Relaxation rate of a kinetically constrained three-state chain

In equilibrium the sites of an infinite chain independently hold 0, 1 or 2, with probabilities 1/4, 1/2 and 1/4. Site i is redrawn at rate 1 in the surroundings ·1 and at rate 2 in the surroundings ·0 (the dot is site i), and is frozen otherwise. Bound the generator's gap Δ.

All bounds are rounded outwards (lower ones down, upper ones up). The percentage width comes from the printed bounds.

Minus the generator is H = Σhᵢ, where hᵢ = g(1 − average over site i), and the rate g depends on the context, which is written with a dot for that site. A site with 1 on its right is always mobile, so that string can spread to free any site, and only constants are invariant.

On 2 free sites (in parentheses) between fixed ones, the nonzero blocks of H are
(00,01,02,10,11,12,20,21,22)0: [[12,−4,−2,−4,0,0,−2,0,0], [−2,7,−2,0,−2,0,0,−1,0], [−2,−4,6,0,0,0,0,0,0], [−2,0,0,10,−4,−2,−2,0,0], [0,−1,0,−2,6,−2,0,−1,0], [0,0,0,−2,−4,6,0,0,0], [−2,0,0,−4,0,0,12,−4,−2], [0,−1,0,0,−2,0,−2,7,−2], [0,0,0,0,0,0,−2,−4,6]]/4, characteristic polynomial x(x − 2)²(x³ − 7x² + 14x − 7)², eigenvalues 0, 0.753 (×2), 2 (×2), 2.45 (×2), 3.80 (×2)
(00,01,02,10,11,12,20,21,22)1: [[9,−2,−1,−4,0,0,−2,0,0], [−1,5,−1,0,−2,0,0,−1,0], [−1,−2,3,0,0,0,0,0,0], [−2,0,0,7,−2,−1,−2,0,0], [0,−1,0,−1,4,−1,0,−1,0], [0,0,0,−1,−2,3,0,0,0], [−2,0,0,−4,0,0,9,−2,−1], [0,−1,0,0,−2,0,−1,5,−1], [0,0,0,0,0,0,−1,−2,3]]/4, characteristic polynomial x(x − 1)²(2x³ − 10x² + 14x − 5)², eigenvalues 0, 0.548 (×2), 1 (×2), 1.60 (×2), 2.85 (×2)
(00,10,20)2: [[3,−2,−1], [−1,2,−1], [−1,−2,3]]/2, eigenvalues 0, 2 (×2)
(01,11,21)2: [[3,−2,−1], [−1,2,−1], [−1,−2,3]]/4, eigenvalues 0, 1 (×2)

A short certificate, checked exactly, is M = 0.6{h₁,h₂} + 0.4{h₂,h₃} + {h₁,h₃} + ΣᵢΣ_P aᵢ(P) g(P) Pᵢ ≥ 0, where h = Σg(P) P, with one projector P for each context:
context | g | a₁, a₂, a₃ | g − Σa
·0 | 2 | 0.58, 0.94, 0.36 | 0.12
·1 | 1 | 0.24, 0.46, 0.18 | 0.12
The anticommutators have total weight 1 at each distance up to 2, as in H², and farther terms commute and have products ≥ 0. So the translates of M add up to at most H² − 0.12H, and Δ ≥ 0.12.

Upper bounds. A test function Σₓe^(ikx)uₓ gives Δ ≤ f/S, its Dirichlet form over its variance, per site. Below, [w] is 1 where the string w occurs and 0 elsewhere. For u = [222] at k = 0, f sums probability × rate × |change|² over one direction of each move that contributes: 22(2→0)0 1/256 × 1/2 × 1; 22(2→0)1 1/128 × 1/4 × 1; 22(2→1)0 1/256 × 1 × 1; 22(2→1)1 1/128 × 1/2 × 1. S is the Fourier sum of the covariances at all distances. The best few distinct bounds from each length of string, with k the best multiple of π/2 or π/3 for each u:
u | mean | covariance at distance 0, 1, … | k | S | f | Δ ≤
[0] | 1/4 | 3/16 | 0 | 3/16 | 3/16 | 1
[12] | 1/8 | 7/64, −1/64 | π | 9/64 | 3/32 | 2/3
[22] | 1/16 | 15/256, 3/256 | 0 | 21/256 | 3/64 | 4/7
[122] | 1/32 | 31/1024, −1/1024, −1/1024 | π/2 | 33/1024 | 3/128 | 8/11
[222] | 1/64 | 63/4096, 15/4096, 3/4096 | 0 | 99/4096 | 3/256 | 16/33
Optimizing u on 1, 2, 3, 4, 5 sites (2, 6, 18, 54, 162 parameters, 0.1 s) gives Δ ≤ 1, 0.549, 0.408, 0.344, 0.310.

Lower bounds. Let εₘ be the least nonzero level of m consecutive terms with the worst fixed boundary. Terms more than 1 apart commute, so their products are ≥ 0, and ‖h‖ ≤ 2. Squaring the block and adding its translates, as Knabe did, then gives Δ ≥ (mεₘ − 2)/(m − 1), which no length below makes positive. Gosset and Mozgunov's weights j(m + 1 − j) on the terms give (35/32)(ε₅ − 2/7) at m = 5. More flexibly, a semidefinite program makes Σᵢⱼhᵢhⱼ/(m − |i − j|) − γΣhᵢ/m + Y⊗1 − 1⊗Y ≥ 0 on the block, where Y acts on the excited states of m − 1 terms, within each class of strings that they connect. Over all translates Y cancels and only distant products are missing, so H² ≥ γH and Δ ≥ γ.
m | largest matrix | εₘ ≥ | that boundary | Gosset–Mozgunov | unknowns in Y | γ | seconds
2 | 9 | 0.5483 | …1 | none | 6 | fails (≈ −0.037) | 0.02
3 | 27 | 0.4070 | …1 | none | 78 | 0.192 | 0.08
4 | 81 | 0.3437 | …1 | none | 780 | 0.213 | 0.8
5 | 243 | 0.3091 | …1 | 0.0255 | 7260 | 0.219 | 92

What mattered at m = 4. Each version of that inequality is limited by a worst block state (uncertified), whose products at distance 0, 1, … add up to about the best γ, in units of its energy. With Y = 0 it has 15, 37, 38, 10% of its energy on successive terms (averaged over degenerate states), whereas Y forces equal shares.
version | % of its energy in the leading contexts | products by distance | γ
Y = 0 | ·1: 60, ·0: 40 | 1.4040, −1.3951, 0.0540, 0.0016 | 0.0644
no products beyond distance 1 | ·1: 68, ·0: 32 | 1.3244, −1.2363 | 0.0881
full | ·1: 69, ·0: 31 | 1.307, −1.149, 0.051, 0.005 | 0.213

So 0.219 ≤ Δ ≤ 0.310, a width of 29% of the upper bound.